Width of the first band of the optical superlattice −5 cos 4x − 15 cos 6x

An atom on the infinite line has H = −d²/dx² + V with V = −5 cos 4x − 15 cos 6x, of period π, in recoil units. Bound the width of band 1, counting the lowest as 1.

Bounds are rounded outwards (lower ones down, upper ones up). Percentages, and bounds on the width for this V, come from the printed numbers.

V is even, so by Floquet theory gap n lies between the levels aₙ and bₙ that grow out of cos nx and sin nx. Band 1 runs from a₀ to min(a₁, b₁), and bounding all three as below shows that these are a₀ and a₁. Adding the amplitudes gives V ≥ v = −20.

a₀ is the lowest level among 1, cos 2x, cos 4x, …, where
V × 1 = −5 cos 4x − 15 cos 6x
V cos 2x = −2.5 cos 2x − 7.5 cos 4x − 2.5 cos 6x − 7.5 cos 8x
V cos 4x = −2.5 − 7.5 cos 2x − 2.5 cos 8x − 7.5 cos 10x
V cos 6x = −7.5 − 2.5 cos 2x − 2.5 cos 10x − 7.5 cos 12x
V cos 8x = −7.5 cos 2x − 2.5 cos 4x − 2.5 cos 12x − 7.5 cos 14x
Twice the mean of f(H − E)g, for f and g up to cos 8x, is the matrix

  [−2E, 0, −5, −15, 0]
  [0, 1.5 − E, −7.5, −2.5, −7.5]
  [−5, −7.5, 16 − E, 0, −2.5]
  [−15, −2.5, 0, 36 − E, 0]
  [0, −7.5, −2.5, 0, 64 − E]

At E = −4.89 its pivots in Gaussian elimination (exact in sign) are 9.78, 6.39, 9.53, 5.11 and −0.382. As one is negative, min–max gives a₀ < −4.89. On the omitted waves H − E ≥ q² + v − E, where q ≥ 10 is the wave number. So the Schur complement is at least the matrix minus Σ uuᵀ/(q² + v − E), with u each wave's column of couplings. For the lower bound take E = −5.04:

omitted | u | denominator
cos 10x | (0, 0, −7.5, −2.5, 0) | 100 − 20 + 5.04 = 85.04
cos 12x | (0, 0, 0, −7.5, −2.5) | 144 − 20 + 5.04 = 129.04
cos 14x | (0, 0, 0, 0, −7.5) | 196 − 20 + 5.04 = 181.04

The entries that change are
(3, 3): 21.04 − 56.25/85.04 ≈ 20.3785
(3, 4): 0 − 18.75/85.04 ≈ −0.2205
(4, 4): 41.04 − 6.25/85.04 − 56.25/129.04 ≈ 40.5306
(4, 5): 0 − 18.75/129.04 ≈ −0.1453
(5, 5): 69.04 − 6.25/129.04 − 56.25/181.04 ≈ 68.6809

The pivots become 10.1, 6.54, 9.30, 5.33 and 1.29. As none is negative, a₀ ≥ −5.04.

a₁ is the lowest level among cos x, cos 3x, cos 5x, …, where
V cos x = −2.5 cos 3x − 10 cos 5x − 7.5 cos 7x
V cos 3x = −2.5 cos x − 7.5 cos 3x − 2.5 cos 7x − 7.5 cos 9x
V cos 5x = −10 cos x − 2.5 cos 9x − 7.5 cos 11x
V cos 7x = −7.5 cos x − 2.5 cos 3x − 2.5 cos 11x − 7.5 cos 13x
V cos 9x = −7.5 cos 3x − 2.5 cos 5x − 2.5 cos 13x − 7.5 cos 15x
Up to cos 9x the matrix is

  [1 − E, −2.5, −10, −7.5, 0]
  [−2.5, 1.5 − E, 0, −2.5, −7.5]
  [−10, 0, 25 − E, 0, −2.5]
  [−7.5, −2.5, 0, 49 − E, 0]
  [0, −7.5, −2.5, 0, 81 − E]

At E = −4.9 its pivots are 5.90, 5.34, 9.59, 7.42 and −4.31. As one is negative, a₁ < −4.9. For the lower bound take E = −4.98:

omitted | u | denominator
cos 11x | (0, 0, −7.5, −2.5, 0) | 121 − 20 + 4.98 = 105.98
cos 13x | (0, 0, 0, −7.5, −2.5) | 169 − 20 + 4.98 = 153.98
cos 15x | (0, 0, 0, 0, −7.5) | 225 − 20 + 4.98 = 209.98

The entries that change are
(3, 3): 29.98 − 56.25/105.98 ≈ 29.4492
(3, 4): 0 − 18.75/105.98 ≈ −0.1769
(4, 4): 53.98 − 6.25/105.98 − 56.25/153.98 ≈ 53.5557
(4, 5): 0 − 18.75/153.98 ≈ −0.1218
(5, 5): 85.98 − 6.25/153.98 − 56.25/209.98 ≈ 85.6715

The pivots become 5.98, 5.43, 9.51, 7.73 and 1.30. As none is negative, a₁ ≥ −4.98.

So −0.09 ≤ a₁ − a₀ ≤ 0.14, which gives no useful lower bound on the width. With other numbers of waves in each sector:

waves | a₀ | a₁ | uncertainty/width | time
1 | [−17, 1] | [−13, 2] | 8.1×10⁴% | 2 ms
2 | [−12, 1] | [−8.8, −1.2] | 5.0×10⁴% | 3 ms
3 | [−6.9, −2.5] | [−5.6, −3.6] | 1.6×10⁴% | 2 ms
4 | [−5.19, −4.56] | [−5.04, −4.73] | 2296% | 2 ms
5 | [−5.04, −4.89] | [−4.978, −4.908] | 537% | 2 ms
6 | [−5.012, −4.982] | [−4.9679, −4.9583] | 97% | 2 ms
7 | [−5.0080, −5.0054] | [−4.96690, −4.96603] | 8.5% | 2 ms
8 | [−5.00778, −5.00747] | [−4.96684, −4.96671] | 1.1% | 3 ms
9 | [−5.007760, −5.007724] | [−4.9668238, −4.9668146] | 0.11% | 3 ms
10 | [−5.0077578, −5.0077558] | [−4.96682328, −4.96682274] | 0.0062% | 2 ms
11 | [−5.00775767, −5.00775751] | [−4.96682326, −4.96682320] | 0.00054% | 3 ms

The width therefore lies in [0.04093425, 0.04093447], about 4.1% of the free value 1 − 0.

A band's Wannier function is centred on x = 0 if its two edges have the same parity, and on π/2 otherwise (Kohn, Zak). Certified with up to 24 waves, and rounded outwards:

band | bottom | top | centre
1 | a₀ ≥ −5.008 | a₁ ≤ −4.966 | 0
2 | b₁ ≥ −1.361 | a₂ ≤ −1.098 | π/2
3 | b₂ ≥ 1.637 | a₃ ≤ 2.006 | π/2

Changing one amplitude:

amplitude of cos 6x | width of band 1
15 | [0.0409, 0.0410]
0 | [0.791, 0.792]
−7.5 | [0.180, 0.181]
−15 | [0.0409, 0.0410]
−30 | [0.00263, 0.00264]
−45 | [0.000228, 0.000229]